Raising a lower bound with cutting planes, one fixed square at a time: one C–C π bond and one C–H σ bond of cis-hex-3-ene-1,5-diyne with its C6–H10 bond stretched to 2.55 Å

cis-hex-3-ene-1,5-diyne (C₆H₄, SMILES C#C/C=C\C#C, with its heavy atoms numbered from the left), with its C6–H10 bond stretched from 1.05 to 2.55 Å. Bond lengths in Å: C5–C6 1.20. We keep 4 electrons in 4 atom-centred combinations of RHF/6-31G orbitals, and freeze the other 36. They are 1 = sp(C6→H10), 2 = s(H10), 3 = p(C5), 4 = p(C6).

Let a_p and b_p remove an up and a down electron from orbital p, and E_pq = a_p†a_q + b_p†b_q. Then H = Σ h_pq E_pq + ½ Σ (pq|rs) (E_pq E_rs − δ_qr E_ps) is defined by these rounded integrals, with h_pq = h_qp and (pq|rs) = (qp|rs) = (rs|pq). Any others are set to zero. That can drop small repulsion integrals. With that and the rounding, this H is only a model of the active space. Energies are in millihartree.
h11 = −1660, h22 = −1091, h33 = −1148, h44 = −1457, h12 = −34, h14 = −1, h34 = −178
(11|11) = 658, (11|22) = 261, (11|33) = 293, (11|44) = 555, (22|22) = 641, (22|33) = 143, (22|44) = 210, (33|33) = 647, (33|44) = 354, (44|44) = 629
(12|12) = 5, (13|13) = 4, (14|14) = 71, (34|34) = 6
(11|12) = −12, (11|34) = −17, (22|12) = −16, (22|34) = −3, (33|12) = −7, (33|34) = −11, (44|12) = −14, (44|34) = −10
(13|14) = −9

E₀ is the lowest energy of this finite-basis H for 4 electrons with total spin 0. ⟨H⟩ is linear in the moments γ_pq = ⟨E_pq⟩ and Γ(pq|rs) = ⟨E_pq E_rs⟩ − δ_qr γ_ps, the spin-free one- and two-electron reduced density matrices (RDMs). As H is real, we can take the state to be real, with γ_pq = γ_qp and Γ(pq|rs) = Γ(rs|pq) = Γ(qp|sr). Minimizing ⟨H⟩ over all values of the moments that meet a chosen set of necessary conditions is a semidefinite program, and gives a lower bound (the variational 2-RDM method, or bootstrap).

Our operators are the excitations E_pq, the triplet excitations M_pq = √6 b_p†a_q, the singlet pairs S_pq = b_q a_p + b_p a_q, the triplet pairs T_pq = √6 a_q a_p, the hole pairs S† and T†, and c_p = √2 a_p and c†. The square roots only clear fractions. Averaging a state over all directions of its spin leaves γ and Γ unchanged, so we always do so, for trial states too. Then γ and Γ determine the averages of our operators' products. Normal ordering gives
⟨E_pq†E_rs⟩ = δ_pr γ_qs + Γ(qp|rs)
⟨M_pq†M_rs⟩ = 3δ_pr γ_qs − Γ(qp|rs) − 2Γ(qs|rp)
⟨S_pq†S_rs⟩ = Γ(pr|qs) + Γ(ps|qr)
⟨T_pq†T_rs⟩ = Γ(pr|qs) − Γ(ps|qr)
⟨c_p†c_q⟩ = γ_pq
For holes, replace γ_pq by 2δ_pq − γ_pq, and add 2δ_pq w_rs + 2δ_rs w_pq − δ_ps w_rq − δ_rq w_ps to each Γ(pq|rs), where w = δ − γ.

The N-representability conditions that we impose are:
- Sum rules, two for the number of electrons and one for the total spin: R = Σ γ_pp − 4, R_pq = Σ_r Γ(pq|rr) − 3γ_pq and V_pq = Σ_r Γ(pr|rq) are zero.
- Box bounds: 0 ≤ γ_pp ≤ 2, 0 ≤ Γ(pp|qq) ≤ 4, and any other γ is within ±1 and Γ within ±2.
- ⟨A†A⟩ ≥ 0 for each single operator A above.
- The square O†O has ⟨O†O⟩ ≥ 0 for every real combination O of the operators in a chosen basis, so that their moment matrix ⟨A†B⟩ is positive semidefinite. It has a block for each type of operator, and the constant 1 counts as type E. Complete blocks give the P (S, T), Q (S†, T†) and G (E, M) conditions.

This H is small enough to diagonalize, so we do that first. To make a trial state, we take the main kets of the exact lowest state, and optimize and round their amplitudes. This trial state, which we don't normalize, gives an upper bound. In its kets, pq creates the singlet pair a_p†b_q† + a_q†b_p†, and pp creates a_p†b_p†.
ψ = 50|12 34⟩ + 34|12 44⟩ + 31|12 33⟩ + 20|11 34⟩ + 16|11 33⟩ + 13|11 44⟩ + 12|22 34⟩ + 11|22 44⟩ + 8|14 23⟩ + 7|22 33⟩
Its energy is U ≈ −3909.566, and its correlation energy, counted from the determinant of its most occupied natural orbitals, is 125. The orbitals hold 1.05, 0.95, 0.97 and 1.03 electrons. By the gap we mean U minus the lower bound, and by a gain or loss a rise or fall of the lower bound. We also solve with complete blocks beforehand, and use that bound and E₀ to judge our progress and decide when to stop.

We start with the operators that act on a single orbital:
Complete blocks: c, c†
Block E: 1, E11, E22, E33, E44
Block M: M11, M22, M33, M44
Block S: S11, S22, S33, S44
Block S†: S11†, S22†, S33†, S44†
The bound is then −4297.

Instead of enlarging the basis, we now add cutting planes: single conditions ⟨O†O⟩ ≥ 0, in which O has up to 5 terms with fixed coefficients. The most violated cut on a few operators is the lowest eigenvector of their moment matrix at the minimizer. We also try 1 − θ times that matrix plus θ times the trial state's, which favours an O that nearly annihilates ψ. The eigenvectors are scaled and rounded to integers.

If the square averages to −v at the minimizer and to s in ψ, then moving the minimizer a fraction v/(v + s) of the way to ψ satisfies the cut. So its gain has the ceiling gap × v/(v + s). At each step we search all the operators, in the basis or not, for small sets that give a violated cut, and shortlist up to ten by cheap estimates that use ψ. We make their cuts for θ = 0, 0.5, 0.8 and 0.95, and discard any that the minimizer satisfies. We try the rest by solving again, and keep the best. Those that we show or work through are picked afterwards: the winner, and a random sample that favours cuts from the same set. Choices are made before rounding, and ties or very near ties are broken arbitrarily. Gains, losses and computed bounds follow from the rounded gaps, so a very small gain or loss shows as zero. Moments, matrix entries, weights and other diagnostics are each rounded from unrounded values, so they can disagree in the last digits, or show as zero when small. Numbers are computed in floating point unless they are called proved. Proved bounds are rounded outwards, and the windows between them come from the printed numbers, as do percentages. By the minimizer we mean the optimal moments, taken near their analytic centre if they aren't unique.

Steps 1 and 2, showing only what we keep:
step | gap | θ | O | ⟨O†O⟩ | in ψ | ceiling | gain
1 | 387 | 0.95 | 3 E22 − 2 E33 − E21 | −24 | 2.5 | 350 | 40
2 | 347 | 0.95 | 4 S11† − S34† | −31 | 3.3 | 314 | 35

The dual solution is a certificate: it writes ⟨H⟩ as the bound plus nonnegative terms, such as weighted squares. A term's slack is its value in ψ, so the slacks add up to the gap and show where the bound, or ψ, falls short. In a tight certificate, an operator's square can therefore have a large weight only if the operator nearly annihilates ψ. A certificate's split into squares isn't unique, so squares that we quote in different places can come from different splits.

Step 3. The gap is 312. We try 9 cuts, and show 3.
Terms with most slack, taking at most one from each block: the square of E11 + 0.93 E44 − 0.58 E33 − 1.35 with weight 76 has 63; 28(2 − Γ(11|34)) has 29; the square of c1† + c2† + … with weight 33 has 26.
The minimizer has Γ(13|41) = 2 (−0.49 in ψ; coefficient −18 in ⟨H⟩, counting every term with this moment) and Γ(11|34) = 2 (0.98 in ψ; coefficient −34 in ⟨H⟩). For A = M31 and B = M41,
⟨A†A⟩ = 3γ11 − 2Γ(11|33) − Γ(13|31) = 0.00
⟨A†B⟩ = −2Γ(11|34) − Γ(13|41) = −6, ⟨B†B⟩ = 3γ11 − 2Γ(11|44) − Γ(14|41) = 2.00
In ψ, these entries are 1.44; −1.47, 1.70.
θ | O | ⟨O†O⟩ | in ψ | ceiling | gain
0 | A + B | −10 | 0.2 | 306 | 32
0.5 | E11 − E34 | −2.0 | 0.93 | 213 | 18
0.5 | M43 − M44 | −14 | 0.3 | 305 | 5
We keep the square of M31 + M41. The operator M41 + M31 puts an electron into the bonding combination of p(C6) and p(C5), φ4 + φ3 (where φ_p is orbital p), which already holds 1.93 electrons. So its square averages to only 0.18 in ψ, against 1.7 for M41 alone.

Step 4. The gap is 280.1. We try 13 cuts, and show 5.
Slack in each block or other part of the certificate, leaving out any that rounds to zero: box bounds 51, single operators 25, E 93, cuts 9, S 22, S† 5, c 41, c† 34.
The minimizer has Γ(22|34) = −2 (0.88 in ψ; coefficient −6 in ⟨H⟩). For A = M23 and B = M24,
⟨A†A⟩ = 3γ33 − 2Γ(22|33) − Γ(23|32) = 2.00
⟨A†B⟩ = 3γ34 − 2Γ(22|34) − Γ(23|42) = 9.00, ⟨B†B⟩ = 3γ44 − 2Γ(22|44) − Γ(24|42) = 1
In ψ, these entries are 1.70; 1.47, 1.44.
θ | O | ⟨O†O⟩ | in ψ | ceiling | gain
0 | A − B | −15 | 0.2 | 276 | 25.0
0 | 2 M43 − M22 + M33 | −44 | 2.5 | 265 | 25.9
0.8 | 2 M34 + 2 M43 − M22 | −45 | 2.9 | 263 | 21.9
0 | S33 − S34 + S44 | −12 | 0.2 | 276 | 34.0
0.5 | S23† + S24† | −9.0 | 0.09 | 277 | 27.9
We keep the square of S33 − S34 + S44. The operator S44 − S34 takes an electron from the antibonding combination of p(C6) and p(C5), φ4 − φ3, which holds only 0.07 electrons. So its square averages to only 0.093 in ψ, against 0.71 for S44 alone.

Step 5. The gap is 246.1. We try 14 cuts, and show 4.
The minimizer has Γ(22|34) = 2 (0.88 in ψ; coefficient −6 in ⟨H⟩). For A = M32 and B = M42,
⟨A†A⟩ = 3γ22 − 2Γ(22|33) − Γ(23|32) = 2.00
⟨A†B⟩ = −2Γ(22|34) − Γ(23|42) = −3.00, ⟨B†B⟩ = 3γ22 − 2Γ(22|44) − Γ(24|42) = 1.00
In ψ, these entries are 1.614; −1.315, 1.2014.
θ | O | ⟨O†O⟩ | in ψ | ceiling | gain
0 | A + B | −3.0 | 0.19 | 231 | 20.5
0.95 | 5B + 4A | −63 | 3.3 | 234 | 17.1
0.95 | 2 M21 − M22 | −17 | 0.2 | 243 | 10.2
0.95 | 2 S11 − S12 | −14 | <0.1 | 246 | 4.9
We keep the square of M32 + M42. The operator M42 + M32 puts an electron into the bonding combination of p(C6) and p(C5), φ4 + φ3, which already holds 1.93 electrons. So its square averages to only 0.19 in ψ, against 1.2 for M42 alone.

Step 6. The gap is 225.6. We try 14 cuts, and show 5.
Terms with most slack: the square of c1† + 0.93 c2† + … with weight 64 has 46; the square of E44 + 0.95 E11 + 0.67 E33 − 2.62 with weight 288 has 38; the square of S33† + 0.7 S11† + 0.34 S44† + 0.07 S22† with weight 28 has 36.
The minimizer has Γ(13|41) = 1.25 (−0.49 in ψ; coefficient −18 in ⟨H⟩). For A = E13 and B = E14,
⟨A†A⟩ = γ33 + Γ(13|31) = 0.33
⟨A†B⟩ = γ34 + Γ(13|41) = 2.20, ⟨B†B⟩ = γ44 + Γ(14|41) = 0.54
In ψ, these entries are 0.62; 0.445, 0.354.
θ | O | ⟨O†O⟩ | in ψ | ceiling | gain
0 | A − B | −3.5 | 0.08 | 221 | 6.9
0.95 | 4B − 3A | −41 | 0.6 | 222 | 6.7
0.5 | E11 − E12 − E21 + E44 | −11 | 3.4 | 172 | 7.8
0.8 | 3 S14 − 2 S13 | −19 | 0.4 | 221 | 11.9
0.5 | 3 S22† + 2 S12† | −35 | 0.8 | 221 | 10.2
We keep the square of 3 S14 − 2 S13. The operator S13 − S14 takes an electron from the antibonding combination of p(C5) and p(C6), φ3 − φ4, which holds only 0.07 electrons. So its square averages to only 0.089 in ψ, against 0.68 for S13 alone.

Step 7. The gap is 213.7. We try 10 cuts, and show 4.
The minimizer has Γ(23|42) = 0.84 (−0.44 in ψ; coefficient 0 in ⟨H⟩) and Γ(22|34) = 0.17 (0.88 in ψ; coefficient −6 in ⟨H⟩). For A = T23† and B = T24†,
⟨A†A⟩ = 6 − 3γ22 − 3γ33 + Γ(22|33) − Γ(23|32) = 0.72
⟨A†B⟩ = −3γ34 + Γ(22|34) − Γ(23|42) = −3.56, ⟨B†B⟩ = 6 − 3γ22 − 3γ44 + Γ(22|44) − Γ(24|42) = 1.91
In ψ, these entries are 1.74; −1.465, 1.39.
θ | O | ⟨O†O⟩ | in ψ | ceiling | gain
0 | A + B | −4.5 | 0.20 | 205 | 36.1
0.8 | M43 − M44 | −11 | 0.3 | 208 | 3.5
0 | 3 S14† + 2 S13† | −6.8 | 0.26 | 206 | 39.0
0 | T13 − T14 | −4.5 | 0.20 | 205 | 36.1
We keep the square of 3 S14† + 2 S13†. The operator S13† + S14† puts an electron into the bonding combination of p(C5) and p(C6), φ3 + φ4, which already holds 1.93 electrons. So its square averages to only 0.10 in ψ, against 0.66 for S13† alone.

Step 8. The gap is 174.7. We try 18 cuts, and show 6.
Slack by part: box bounds 17, E 53, cuts 24, S 5, S† 18, c 11, c† 47.
The minimizer has Γ(34|44) = −1.32 (0.48 in ψ; coefficient −20 in ⟨H⟩). For A = M43 and B = M44,
⟨A†A⟩ = 3γ33 − 2Γ(33|44) − Γ(34|43) = 1.19
⟨A†B⟩ = 3γ34 − 3Γ(34|44) = 6.71, ⟨B†B⟩ = 3γ44 − 3Γ(44|44) = 1.32
In ψ, these entries are 0.94; 1.34, 2.01.
θ | O | ⟨O†O⟩ | in ψ | ceiling | gain
0 | A − B | −11 | 0.3 | 170 | 3.5
0.95 | 3A − 2B | −65 | 0.4 | 174 | 3.2
0 | M21 − M22 | −6.3 | 0.90 | 153 | 6.6
0.95 | 2 S22† + S12† | −12 | <0.1 | 175 | 10.2
0 | 3 T14 − 2 T13 | −18 | 3.6 | 146 | 15.5
0.5 | T23† + T24† | −2.6 | 0.20 | 162 | 14.1
We keep the square of 3 T14 − 2 T13. To see why T13 and T14 go together, note that T13|12 33⟩ = T14|12 34⟩. These kets have amplitudes 31 and 50 in ψ, so they cancel in T13 − 0.62 T14. Its square averages to 0.24 in ψ, against 1.4 for T13 alone.

Step 9. The gap is 159.2. We try 17 cuts, and show 8.
Terms with most slack: the square of E11 + 0.72 E44 + 0.4 E33 − 2.13 with weight 233 has 33; the square of c1† + c2† + … with weight 39 has 30; the square of c1 − c2 + … with weight 22 has 17.
The minimizer has Γ(12|22) = −0.59 (0.23 in ψ; coefficient −32 in ⟨H⟩) and Γ(11|12) = 2 (0.38 in ψ; coefficient −24 in ⟨H⟩). For A = S12†, B = S22† and C = S11†,
⟨A†A⟩ = 2 − γ11 − γ22 + Γ(11|22) + Γ(12|21) = 1.15
⟨A†B⟩ = −2γ12 + 2Γ(12|22) = −3.17, ⟨B†B⟩ = 4 − 4γ22 + 2Γ(22|22) = 0.014
⟨A†C⟩ = −2γ12 + 2Γ(11|12) = 2.00, ⟨B†C⟩ = 2Γ(12|12) = −0.07, ⟨C†C⟩ = 4 − 4γ11 + 2Γ(11|11) = 0.41
In ψ, these entries are 1.74; −0.763, 0.336; −0.47, 0.20, 0.13.
θ | O | ⟨O†O⟩ | in ψ | ceiling | gain
0 | 2A + 2B − C | −28 | 3.4 | 142 | 5.4
0.8 | 3B + 2A − C | −40 | 1.6 | 153 | 6.4
0.95 | 2B + A | −11 | <0.1 | 159 | 10.0
0 | E11 − E12 | −3.6 | 1.0 | 125 | 5.0
0.5 | M11 + M21 | −8.7 | 0.90 | 144 | 4.1
0.5 | 3 M21 − 2 M22 | −37 | 1.7 | 152 | 7.1
0.95 | M23 − M24 | −1.7 | 0.18 | 144 | 4.5
0 | S12† + S22† | −5.2 | 0.55 | 144 | 9.0
We keep the square of 2 S22† + S12†. Note that S22†|11 34⟩ = −S12†|12 34⟩. These kets have amplitudes 20 and 50 in ψ, so they cancel in S22† + 0.4 S12†. Its square averages to 0.0051 in ψ, against 0.34 for S22† alone.

Step 10. The gap is 149.2. We try 16 cuts, and show 7.
The minimizer has Γ(11|12) = −1.54 (0.38 in ψ; coefficient −24 in ⟨H⟩). For A = M11 and B = M12,
⟨A†A⟩ = 3γ11 − 3Γ(11|11) = 2.38
⟨A†B⟩ = 3γ12 − 3Γ(11|12) = 7.61, ⟨B†B⟩ = 3γ22 − 2Γ(11|22) − Γ(12|21) = 0.90
In ψ, these entries are 2.65; 0.70, 0.215.
θ | O | ⟨O†O⟩ | in ψ | ceiling | gain
0 | A − B | −12 | 1.5 | 133 | 7.7
0.8 | 2B − A | −24 | 0.7 | 145 | 7.9
0.95 | 3B − A | −35 | 0.4 | 148 | 7.5
0 | E11 + E12 + E21 − E33 − E44 | −15 | 2.8 | 126 | 7.2
0.5 | E21 − E22 | −1.5 | 1.2 | 83 | 18.7
0.5 | 2 S22 − S12 | −5.6 | 0.38 | 140 | 52.6
0.5 | S11† + S12† | −8.6 | 0.94 | 134 | 8.1
We keep the square of 2 S22 − S12. Note that S22|22 34⟩ = S12|12 34⟩. These kets have amplitudes 12 and 50 in ψ, so they cancel in S22 − 0.24 S12. Its square averages to 0.0028 in ψ, against 0.13 for S22 alone.

Step 11. The gap is 96.6. We try 12 cuts, and show 5.
Slack by part: box bounds 9, E 27, cuts 39, M 1, S 1, S† 11, c 6, c† 3.
The minimizer has Γ(34|44) = −1.10 (0.48 in ψ; coefficient −20 in ⟨H⟩). For A = M43 and B = M44,
⟨A†A⟩ = 3γ33 − 2Γ(33|44) − Γ(34|43) = 0.72
⟨A†B⟩ = 3γ34 − 3Γ(34|44) = 6.25, ⟨B†B⟩ = 3γ44 − 3Γ(44|44) = 2.02
In ψ, these entries are 0.94; 1.34, 2.01.
θ | O | ⟨O†O⟩ | in ψ | ceiling | gain
0 | A − B | −10 | 0.3 | 94 | 3.3
0.8 | 3A − 2B | −60 | 0.4 | 96 | 3.4
0 | 3 E44 − 2 E12 − 2 E21 | −24 | 13 | 63 | 3.9
0 | E33 − E34 | −3.1 | 0.19 | 91 | 3.1
0 | S34† + S44† | −6.2 | 0.13 | 95 | 3.1
We keep the square of 3 E44 − 2 E12 − 2 E21.

Step 12. The gap is 92.7. We try 12 cuts, and show 5.
The minimizer has Γ(33|34) = 2 (0.45 in ψ; coefficient −22 in ⟨H⟩). For A = S33 and B = S34,
⟨A†A⟩ = 2Γ(33|33) = 0.43
⟨A†B⟩ = 2Γ(33|34) = 4, ⟨B†B⟩ = Γ(33|44) + Γ(34|43) = 1.43
In ψ, these entries are 0.61; 0.894, 1.31.
θ | O | ⟨O†O⟩ | in ψ | ceiling | gain
0 | A − B | −6.1 | 0.13 | 91 | 3.1
0.8 | 3A − 2B | −38 | <0.1 | 93 | 3.2
0.8 | 4 E33 − 3 E34 − E44 | −49 | 1.4 | 90 | 3.3
0.8 | 3 M43 + 2 M33 | −57 | 0.4 | 92 | 3.2
0.8 | 3 M43 − 2 M44 | −61 | 0.4 | 92 | 3.4
We keep the square of 3 M43 − 2 M44. Note that M43|12 33⟩ = M44|12 34⟩. These kets have amplitudes 31 and 50 in ψ, so they cancel in M43 − 0.62 M44. Its square averages to 0.052 in ψ, against 0.94 for M43 alone.

Step 13. The gap is 89.3. We try 18 cuts, and show 6.
Terms with most slack: the square of E11 − 0.62 E33 + 0.22 E44 − 0.68 with weight 85 has 28; the square of S11† + 0.53 S44† + 0.03 S22† + … with weight 34 has 11.
The minimizer has Γ(11|12) = 1.61 (0.38 in ψ; coefficient −24 in ⟨H⟩) and γ12 = 0.98 (0.61 in ψ; coefficient −68 in ⟨H⟩). For A = E11 and B = E12,
⟨A†A⟩ = γ11 + Γ(11|11) = 1.33
⟨A†B⟩ = γ12 + Γ(11|12) = 2.60, ⟨B†B⟩ = γ22 + Γ(12|21) = 1.66
In ψ, these entries are 1.22; 0.995, 1.81.
θ | O | ⟨O†O⟩ | in ψ | ceiling | gain
0 | A − B | −2.2 | 1.0 | 61 | 3.3
0.95 | 3A − 2B | −13 | 6.3 | 60 | 3.3
0 | 2 E11 − 2 E12 − E21 | −14 | 4.9 | 66 | 4.0
0.95 | 3 E11 − 2 E33 − E12 | −13 | 1.9 | 78 | 8.8
0 | 2 E11 − 2 E12 − E33 | −13 | 3.7 | 70 | 5.6
0 | M31 − M32 | −5.4 | 1.1 | 74 | 3.0
We keep the square of 3 E11 − 2 E33 − E12. Note that E11|12 34⟩ = E33|12 34⟩. So this ket of ψ is annihilated by E11 − E33. Its square averages to 0.43 in ψ, against 1.2 for E11 alone.

Steps 14 and 15, showing only what we keep:
step | gap | θ | O | ⟨O†O⟩ | in ψ | ceiling | gain
14 | 80.5 | 0.5 | 3 M12 − M11 | −4.5 | 0.40 | 74 | 5.8
15 | 74.7 | 0.8 | 4 S44 − 3 S34 + 2 S11 | −15 | 1.4 | 68 | 7.9

With 15 cuts, the bound is −3976.4 and the gap is 66.8. We stop here to keep the program small. These are the cuts' weights in the final certificate, and what each is now worth:
step | gain when added | weight now | loss if removed now
1 | 40 | 0 | 0.0
2 | 35 | 0 | 0.0
3 | 32 | 0 | 0.0
4 | 34.0 | 34 | 98.1
5 | 20.5 | 20 | 68.0
6 | 11.9 | 11 | 65.3
7 | 39.0 | 4.3 | 18.3
8 | 15.5 | 2.1 | 25.7
9 | 10.0 | 13 | 65.3
10 | 52.6 | 14 | 66.2
11 | 3.9 | 0 | 0.0
12 | 3.4 | 1.1 | 11.0
13 | 8.8 | 3.5 | 14.3
14 | 5.8 | 1.4 | 6.9
15 | 7.9 | 0.75 | 7.9
Putting the cuts' terms into the basis instead (18 more operators), so that the solver can choose the coefficients, leaves a gap of 11.68.

Completing every block, which gives all of P, Q and G, would leave a gap of 4.14. Adding the T1 and T2 conditions as well, ⟨O†O + OO†⟩ ≥ 0 for every cubic O, would leave 0.219.

For a proof in whole numbers, we take the conditions that we chose, and leave out operators or split blocks wherever that loses little. We then search for whole numbers near their sum-of-squares certificate for 4⟨H⟩, by lattice reduction and simulated annealing, having found nothing good enough for 2⟨H⟩. Each Gram matrix Z below is given by its lower triangle. It is positive semidefinite, since in Gaussian elimination no pivot is negative, and a zero pivot has only zeros beside it, and so Σ Z_AB ⟨A†B⟩ ≥ 0.

1: 713
E11: −225 194
E33: −221 −54 194
E44: −260 73 89 96
Pivots: 713, 123, 1.0, 0.05

S33: 192
S44: −124 83
S22: 0 0 21
S11: 4 0 5 5
Pivots: 192, 2.9, 21, 1.4

S11†: 188
S44†: 47 12
Pivots: 188, 0.25

c3: 106
c4: −106 106
c1: 2 −2 1
Pivots: 106, 0, 1.0

c3†: 6
c4†: 6 6
c1†: 2 2 1
Pivots: 6, 0, 0.33

Single squares, with |O|² = O†O: 15|3 E11 − 2 E33 − E12|² + 4|3 M43 − 2 M44|² + 77|M32 + M42|² + 6|3 M12 − M11|² + 44|3 S14 − 2 S13|² + 130|S33 − S34 + S44|² + 53|2 S22 − S12|² + 3|4 S44 − 3 S34 + 2 S11|² + 51|2 S22† + S12†|² + 17|3 S14† + 2 S13†|² + 8|3 T14 − 2 T13|² + 23|T12†|²
Sum rules: −3218 R + 742 R11 − 112 R12 + 283 R22 + 442 R33 + 284 R34 + 711 R44 − 147 V11 + 125 V22 − 49 V33 + 156 V34 − 48 V44
Subtract the averages of all these from 4⟨H⟩. For example, these coefficients of 4⟨H⟩ split as follows:
γ12: −272 = −606 (single squares) + 336 (sum rules) − 2 (remainder)
γ34: −1424 = −348 (single squares) − 212 (c) − 12 (c†) − 852 (sum rules)
Γ(11|34): −136 = −420 (single squares) + 284 (sum rules)
Γ(12|44): −112 = −112 (sum rules)
Γ(14|41): 284 = 477 (single squares) − 195 (sum rules) + 2 (remainder)
Γ(33|34): −88 = −520 (single squares) + 440 (sum rules) − 8 (remainder)
Γ(34|44): −80 = −520 (single squares) + 440 (sum rules)
The remainder is −15909 − 2γ12 − 2Γ(11|12) − 4Γ(12|33) + 2Γ(14|41) + Γ(22|33) + Γ(23|32) − 2Γ(23|42) + 3Γ(33|33) − 8Γ(33|34) + Γ(44|44), which by the box bounds is at least −15949.
So E₀ ≥ −15949/4. The computed bound was −3976.4, so this shorter proof gives up 10.9.

With the trial state, we have proved −3987.3 ≤ E₀ ≤ −3909.5, a window of 77.8, or 62% of ψ's correlation energy. Our earlier diagonalization gave E₀ ≈ −3909.8, so the lower bound is off by 77.5 and the upper by 0.3.